Three-index conditions on a few orbitals: phenylacetylene (C₈H₆), (8e, 8o)

The model geometry is planar C2v, with these bond lengths in Å: C1–C2 1.20; C2–C3 1.42; C3–C4, C3–C8 1.39; C4–C5, C7–C8 1.38; C5–C6, C6–C7 1.39; C1–H1 1.05; C4–H2, C8–H6 1.08; C5–H3, C7–H5 1.08; C6–H4 1.08. Angles: C2–C1–H1 180°, C1–C2–C3 180°, C8–C3–C4 120°, C5–C4–C3 120°, H2–C4–C3 119°, H3–C5–C4 120°. H is the Coulomb Hamiltonian of 8 electrons in the 8 natural orbitals of a ¹A₁ CASSCF/6-31G solution, with 23 inner orbitals (15 a₁, 8 b₂) kept full. This finite model is defined by its integrals in double precision, and its lower bounds say nothing about the continuum.

Orbitals (C2v labels; main atomic weights):
1 (b₁): π(C–C); C4/C8 2p 31%, C5/C7 2p 26%, C3 2p 21%
2 (b₁): π(C1–C2); C2 2p 41%, C1 2p 37%
3 (a₂): π(C4–C5, C7–C8); C4/C8 2p 50%, C5/C7 2p 50%
4 (b₁): π(C–C); C6 2p 30%, C3 2p 27%, C4/C8 2p 17%
5 (b₁): π*(C–C); C6 2p 28%, C3 2p 25%, C4/C8 2p 19%
6 (a₂): π*(C4–C5, C7–C8); C5/C7 2p 50%, C4/C8 2p 50%
7 (b₁): π*(C1–C2); C2 2p 37%, C1 2p 33%
8 (b₁): π*(C–C); C4/C8 2p 30%, C5/C7 2p 24%, C3 2p 22%

The determinant Φ with occupations |22220000⟩ lies at −306.2714 hartree. E is H's lowest singlet eigenvalue, in millihartree (mEh) from there, and −E will be called the correlation energy. On which orbitals must T1 and T2′ be imposed to mend the DQG lower bound?

Energy bounds are rounded outwards (lower ones down, upper ones up). The gaps and percentages that follow come from the printed numbers.

⟨H⟩ is linear in the one- and two-electron density matrices (the moments), so its minimum under conditions that every state obeys is a lower bound, here certified in interval arithmetic. The minimizing moments are called the optimum. With annihilators a, occupations n = a†a and their total N, ⟨B†B⟩ ≥ 0 for any linear combination B of monomials aa (D), a†a† (Q) or a†a (G). For aaa (T1) or a†aa (T2), the three-electron terms cancel in ⟨B†B + BB†⟩ ≥ 0. T2′ is ⟨B†B + CC†⟩ ≥ 0, where C is of type a†aa and B adds single annihilators to it. The moments are spin-invariant, and obey the sum rules ⟨X(N − 8)⟩ = ⟨XS_z⟩ = 0 for X = 1 or a†a.

Full CI (924 ¹A₁ functions) gives a state Ψ with the leading weights |22220000⟩ 0.852, |22111100⟩ 0.028, |22020200⟩ 0.021, |22202000⟩ 0.020, |12211001⟩ 0.0099, |21211010⟩ 0.0091 and occupations 1.960, 1.941, 1.898, 1.889, 0.115, 0.103, 0.058, 0.037. Ψ proves E ≤ −102.135 and is numerically exact, so a lower bound's gap to that is its own slack. DQG gives E ≥ −117.97 in 0.6 s, a gap of 15.835 mEh, or 16% of the correlation energy.

Restricted to k orbitals, T1 and T2′ are matrices with one row for each operator, or k(2k² − k + 1) spin-adapted rows. The DQG optimum, with (uncertified) occupations 1.950, 1.937, 1.888, 1.876, 0.128, 0.113, 0.062, 0.047, violates them by over 10⁻⁵ on 1 of the 28 pairs, 21 of the 56 triples and 57 of the 70 quadruples of orbitals. An eigenvalue is the least value of a condition's mean square over B with coefficients of norm 1. Each line below adds the conditions on one of the most violated sets to DQG, or on all sets of a size at once, as separate matrices.
orbitals | rows | lowest eigenvalue | E ≥ | DQG gap closed
{1,8} | 14 | −0.0017 | −117.97 | 0%
{1,4,6} | 48 | −0.0061 | −117.84 | 0.8%
{3,4,6} | 48 | −0.0059 | −117.88 | 0.6%
{4,6,8} | 48 | −0.0053 | −117.90 | 0.4%
{3,4,5,6} | 116 | −0.012 | −117.64 | 2.1%
{3,5,7,8} | 116 | −0.011 | −117.41 | 3.5%
{1,2,4,6} | 116 | −0.011 | −117.41 | 3.5%
{4,6,7,8} | 116 | −0.0087 | −117.73 | 1.5%
all pairs | 392 | – | −117.97 | 0%
all triples | 2688 | – | −117.60 | 2.3%
all quadruples | 8120 | – | −115.78 | 14%

Now grow the best of those quadruples, 1 [π(C–C)], 2 [π(C1–C2)], 4 [π(C–C)] and 6 [π*(C4–C5, C7–C8)], by adding each time the orbital that exposes the lowest eigenvalue. The DQG optimum violates T2′ on the set. Take B₁ = a†₁↓a₆↑a₄↑ and B₂ = a†₄↓a₆↑a₁↑ (braces are anticommutators).
rounded mean of | Ψ | DQG
{B₁†, B₁} = (1−n₁↓)n₄↑n₆↑ + n₁↓(1−n₄↑)(1−n₆↑) = n₁↓ − n₁↓n₄↑ − n₁↓n₆↑ + n₄↑n₆↑ | 0.035 | 0.038
{B₂†, B₂} = n₁↑(1−n₄↓)n₆↑ + (1−n₁↑)n₄↓(1−n₆↑) | 0.010 | 0.001
{B₁†, B₂} = −[n₆↑ + (1−n₆↑)]a†₄↑a†₄↓a₁↓a₁↑ = −a†₄↑a†₄↓a₁↓a₁↑ | −0.008 | −0.015
In the last column the cross term's size exceeds the Cauchy–Schwarz limit √(0.038×0.001) = 0.006. For B = B₁ + 2B₂, ⟨B†B + BB†⟩ = 0.038 + 4×0.001 − 4×0.015 = −0.018, against 0.043 in Ψ. With 116 rows on {1,2,4,6} (0.7 s), E ≥ −117.41: 3.5% of the DQG gap is closed.

Adding orbital 3, 5, 7 or 8 would expose an eigenvalue of −0.0090, −0.0041, −0.0015 or −0.0047, so 3 [π(C4–C5, C7–C8)] is next. The previous optimum violates T1 on the enlarged set. Take B₁ = a₆↑a₄↓a₄↑ and B₂ = a₆↑a₃↓a₃↑.
rounded mean of | Ψ | optimum
{B₁†, B₁} = n₄↑n₄↓n₆↑ + (1−n₄↑)(1−n₄↓)(1−n₆↑) = 1 − n₄↑ − n₄↓ − n₆↑ + n₄↑n₄↓ + n₄↑n₆↑ + n₄↓n₆↑ | 0.0559 | 0.0533
{B₂†, B₂} = n₃↑n₃↓n₆↑ + (1−n₃↑)(1−n₃↓)(1−n₆↑) | 0.0054 | 0.0022
{B₁†, B₂} = [n₆↑ + (1−n₆↑)]a†₄↑a†₄↓a₃↓a₃↑ = a†₄↑a†₄↓a₃↓a₃↑ | 0.0097 | 0.0148
In the last column the cross term's size exceeds the Cauchy–Schwarz limit √(0.0533×0.0022) = 0.0108. For B = B₁ − 3B₂, ⟨B†B + BB†⟩ = 0.0533 + 9×0.0022 − 6×0.0148 = −0.0157, against 0.0463 in Ψ.
The previous optimum violates T2′ on the enlarged set. Take B₁ = a†₃↑a₆↑a₄↑ and B₂ = a†₄↓a₆↑a₃↓.
rounded mean of | Ψ | optimum
{B₁†, B₁} = (1−n₃↑)n₄↑n₆↑ + n₃↑(1−n₄↑)(1−n₆↑) = n₃↑ − n₃↑n₄↑ − n₃↑n₆↑ + n₄↑n₆↑ | 0.0628 | 0.0573
{B₂†, B₂} = n₃↓(1−n₄↓)n₆↑ + (1−n₃↓)n₄↓(1−n₆↑) | 0.0079 | 0.0029
{B₁†, B₂} = [n₆↑ + (1−n₆↑)]a†₄↑a†₄↓a₃↓a₃↑ = a†₄↑a†₄↓a₃↓a₃↑ | 0.0097 | 0.0148
In the last column the cross term's size exceeds the Cauchy–Schwarz limit √(0.0573×0.0029) = 0.0129. For B = B₁ − 3B₂, ⟨B†B + BB†⟩ = 0.0573 + 9×0.0029 − 6×0.0148 = −0.0054, against 0.0757 in Ψ. With 230 rows on {1,2,3,4,6} (0.9 s), E ≥ −116.83: 7.2% of the DQG gap is closed.

Adding orbital 5, 7 or 8 would expose an eigenvalue of −0.012, −0.0049 or −0.0080, so 5 [π*(C–C)] is next. The previous optimum violates T1 on the enlarged set. Take B₁ = a₆↓a₅↑a₄↑, B₂ = a₆↑a₅↑a₄↓, B₃ = a₆↓a₆↑a₃↑ and B₄ = a₆↑a₅↓a₄↑.
rounded mean of | Ψ | optimum
{B₁†, B₁} = n₄↑n₅↑n₆↓ + (1−n₄↑)(1−n₅↑)(1−n₆↓) = 1 − n₄↑ − n₅↑ − n₆↓ + n₄↑n₅↑ + n₄↑n₆↓ + n₅↑n₆↓ | 0.0308 | 0.0277
{B₂†, B₂} = n₄↓n₅↑n₆↑ + (1−n₄↓)(1−n₅↑)(1−n₆↑) | 0.0204 | 0.0200
{B₃†, B₃} = n₃↑n₆↑n₆↓ + (1−n₃↑)(1−n₆↑)(1−n₆↓) | 0.0054 | 0.0076
{B₄†, B₄} = n₄↑n₅↓n₆↑ + (1−n₄↑)(1−n₅↓)(1−n₆↑) | 0.0100 | 0.0043
{B₁†, B₂} = [n₅↑ + (1−n₅↑)]a†₄↑a†₆↓a₆↑a₄↓ = a†₄↑a†₆↓a₆↑a₄↓ | −0.0147 | −0.0160
{B₁†, B₃} = [n₆↓ + (1−n₆↓)]a†₄↑a†₅↑a₆↑a₃↑ = a†₄↑a†₅↑a₆↑a₃↑ | 0.0058 | 0.0103
{B₁†, B₄} = [n₄↑ + (1−n₄↑)]a†₅↑a†₆↓a₆↑a₅↓ = a†₅↑a†₆↓a₆↑a₅↓ | −0.0043 | −0.0003
{B₂†, B₃} = −[n₆↑ + (1−n₆↑)]a†₄↓a†₅↑a₆↓a₃↑ = −a†₄↓a†₅↑a₆↓a₃↑ | −0.0044 | −0.0062
{B₂†, B₄} = [n₆↑ + (1−n₆↑)]a†₄↓a†₅↑a₅↓a₄↑ = a†₄↓a†₅↑a₅↓a₄↑ | 0.0061 | 0.0074
{B₃†, B₄} = −[n₆↑ + (1−n₆↑)]a†₃↑a†₆↓a₅↓a₄↑ = −a†₃↑a†₆↓a₅↓a₄↑ | −0.0014 | −0.0042
For B = B₁ + B₂ − B₃ − 2B₄, the last column gives ⟨B†B + BB†⟩ = 0.0277 + 0.0200 + 0.0076 + 4×0.0043 − 2×0.0160 − 2×0.0103 + 4×0.0003 + 2×0.0062 − 4×0.0074 − 4×0.0042 = −0.0129, against 0.0516 in Ψ.
The previous optimum violates T2′ on the enlarged set. Take B₁ = a†₁↓a₅↑a₃↑, B₂ = a†₃↓a₅↑a₂↑, B₃ = a†₅↓a₅↑a₃↑ and B₄ = a†₃↓a₅↑a₁↑.
rounded mean of | Ψ | optimum
{B₁†, B₁} = (1−n₁↓)n₃↑n₅↑ + n₁↓(1−n₃↑)(1−n₅↑) = n₁↓ − n₁↓n₃↑ − n₁↓n₅↑ + n₃↑n₅↑ | 0.0303 | 0.0284
{B₂†, B₂} = n₂↑(1−n₃↓)n₅↑ + (1−n₂↑)n₃↓(1−n₅↑) | 0.0202 | 0.0190
{B₃†, B₃} = n₃↑n₅↑(1−n₅↓) + (1−n₃↑)(1−n₅↑)n₅↓ | 0.0156 | 0.0126
{B₄†, B₄} = n₁↑(1−n₃↓)n₅↑ + (1−n₁↑)n₃↓(1−n₅↑) | 0.0101 | 0.0069
{B₁†, B₂} = [n₅↑ + (1−n₅↑)]a†₃↑a†₃↓a₂↑a₁↓ = a†₃↑a†₃↓a₂↑a₁↓ | 0.0031 | 0.0045
{B₁†, B₃} = −[n₃↑n₅↑ − (1−n₃↑)(1−n₅↑)]a†₅↓a₁↓ = (1 − n₃↑ − n₅↑)a†₅↓a₁↓ | −0.0013 | −0.0043
{B₁†, B₄} = −[n₅↑ + (1−n₅↑)]a†₃↑a†₃↓a₁↓a₁↑ = −a†₃↑a†₃↓a₁↓a₁↑ | −0.0078 | −0.0120
{B₂†, B₃} = −[n₅↑ + (1−n₅↑)]a†₂↑a†₅↓a₃↓a₃↑ = −a†₂↑a†₅↓a₃↓a₃↑ | 0.0003 | 0.0020
{B₂†, B₄} = [(1−n₃↓)n₅↑ − n₃↓(1−n₅↑)]a†₂↑a₁↑ = −(n₃↓ − n₅↑)a†₂↑a₁↑ | 0.0022 | 0.0031
{B₃†, B₄} = −[n₅↑ + (1−n₅↑)]a†₃↑a†₃↓a₅↓a₁↑ = −a†₃↑a†₃↓a₅↓a₁↑ | −0.0008 | −0.0027
For B = B₁ − B₂ + B₃ + 2B₄, the last column gives ⟨B†B + BB†⟩ = 0.0284 + 0.0190 + 0.0126 + 4×0.0069 − 2×0.0045 − 2×0.0043 − 4×0.0120 − 2×0.0020 − 4×0.0031 − 4×0.0027 = −0.0052, against 0.0539 in Ψ. With 402 rows on {1,2,3,4,5,6} (1.4 s), E ≥ −115.16: 18% of the DQG gap is closed.

Adding orbital 7 or 8 would expose an eigenvalue of −0.013 or −0.013, so 7 [π*(C1–C2)] is next. The previous optimum violates T1 on the enlarged set. Take B₁ = a₅↓a₂↑a₁↑, B₂ = a₇↓a₄↑a₁↑, B₃ = a₆↓a₃↑a₂↑ and B₄ = a₇↓a₂↑a₁↑, with {B₂†, B₃} = 0.
rounded mean of | Ψ | optimum
{B₁†, B₁} = n₁↑n₂↑n₅↓ + (1−n₁↑)(1−n₂↑)(1−n₅↓) = 1 − n₁↑ − n₂↑ − n₅↓ + n₁↑n₂↑ + n₁↑n₅↓ + n₂↑n₅↓ | 0.04584 | 0.04873
{B₂†, B₂} = n₁↑n₄↑n₇↓ + (1−n₁↑)(1−n₄↑)(1−n₇↓) | 0.02005 | 0.01427
{B₃†, B₃} = n₂↑n₃↑n₆↓ + (1−n₂↑)(1−n₃↑)(1−n₆↓) | 0.01202 | 0.01305
{B₄†, B₄} = n₁↑n₂↑n₇↓ + (1−n₁↑)(1−n₂↑)(1−n₇↓) | 0.00759 | 0.00385
{B₁†, B₂} = [n₁↑ + (1−n₁↑)]a†₂↑a†₅↓a₇↓a₄↑ = a†₂↑a†₅↓a₇↓a₄↑ | −0.01533 | −0.01826
{B₁†, B₃} = −[n₂↑ + (1−n₂↑)]a†₁↑a†₅↓a₆↓a₃↑ = −a†₁↑a†₅↓a₆↓a₃↑ | 0.00057 | 0.00088
{B₁†, B₄} = [n₁↑n₂↑ − (1−n₁↑)(1−n₂↑)]a†₅↓a₇↓ = −(1 − n₁↑ − n₂↑)a†₅↓a₇↓ | −0.00657 | −0.00176
{B₂†, B₄} = [n₁↑n₇↓ − (1−n₁↑)(1−n₇↓)]a†₄↑a₂↑ = −(1 − n₁↑ − n₇↓)a†₄↑a₂↑ | −0.00438 | −0.00419
{B₃†, B₄} = −[n₂↑ + (1−n₂↑)]a†₃↑a†₆↓a₇↓a₁↑ = −a†₃↑a†₆↓a₇↓a₁↑ | 0.00183 | 0.00411
For B = B₁ + 2B₂ − B₃ + 3B₄, the last column gives ⟨B†B + BB†⟩ = 0.04873 + 4×0.01427 + 0.01305 + 9×0.00385 − 4×0.01826 − 2×0.00088 − 6×0.00176 − 12×0.00419 − 6×0.00411 = −0.00679, against 0.04095 in Ψ.
The previous optimum violates T2′ on the enlarged set. Take B₁ = a†₂↓a₇↑a₄↑, B₂ = a†₂↓a₇↑a₁↑, B₃ = a†₃↓a₇↑a₃↑ and B₄ = a†₇↓a₇↑a₅↑.
rounded mean of | Ψ | optimum
{B₁†, B₁} = (1−n₂↓)n₄↑n₇↑ + n₂↓(1−n₄↑)(1−n₇↑) = n₂↓ − n₂↓n₄↑ − n₂↓n₇↑ + n₄↑n₇↑ | 0.05734 | 0.05490
{B₂†, B₂} = n₁↑(1−n₂↓)n₇↑ + (1−n₁↑)n₂↓(1−n₇↑) | 0.03213 | 0.02676
{B₃†, B₃} = n₃↑(1−n₃↓)n₇↑ + (1−n₃↑)n₃↓(1−n₇↑) | 0.02284 | 0.02159
{B₄†, B₄} = n₅↑n₇↑(1−n₇↓) + (1−n₅↑)(1−n₇↑)n₇↓ | 0.00685 | 0.00412
{B₁†, B₂} = [(1−n₂↓)n₇↑ − n₂↓(1−n₇↑)]a†₄↑a₁↑ = −(n₂↓ − n₇↑)a†₄↑a₁↑ | −0.00595 | −0.00535
{B₁†, B₃} = −[n₇↑ + (1−n₇↑)]a†₃↓a†₄↑a₃↑a₂↓ = −a†₃↓a†₄↑a₃↑a₂↓ | 0.00037 | −0.00103
{B₁†, B₄} = [n₇↑ + (1−n₇↑)]a†₄↑a†₇↓a₅↑a₂↓ = a†₄↑a†₇↓a₅↑a₂↓ | 0.00700 | 0.01112
{B₂†, B₃} = [n₇↑ + (1−n₇↑)]a†₁↑a†₃↓a₃↑a₂↓ = a†₁↑a†₃↓a₃↑a₂↓ | 0.00253 | 0.00305
{B₂†, B₄} = [n₇↑ + (1−n₇↑)]a†₁↑a†₇↓a₅↑a₂↓ = a†₁↑a†₇↓a₅↑a₂↓ | −0.00226 | −0.00431
{B₃†, B₄} = [n₇↑ + (1−n₇↑)]a†₃↑a†₇↓a₅↑a₃↓ = a†₃↑a†₇↓a₅↑a₃↓ | 0.00385 | 0.00633
For B = B₁ − B₂ + 2B₃ − 5B₄, the last column gives ⟨B†B + BB†⟩ = 0.05490 + 0.02676 + 4×0.02159 + 25×0.00412 + 2×0.00535 − 4×0.00103 − 10×0.01112 − 4×0.00305 − 10×0.00431 − 20×0.00633 = −0.01550, against 0.18574 in Ψ. With 644 rows on {1,2,3,4,5,6,7} (3.3 s), E ≥ −112.49: 35% of the DQG gap is closed.

Orbital 8 [π*(C–C)] comes last. With 968 rows on {1,2,3,4,5,6,7,8} (8.5 s), E ≥ −102.816: 96% of the DQG gap is closed, and 0.681 mEh (0.67% of the correlation energy) is left.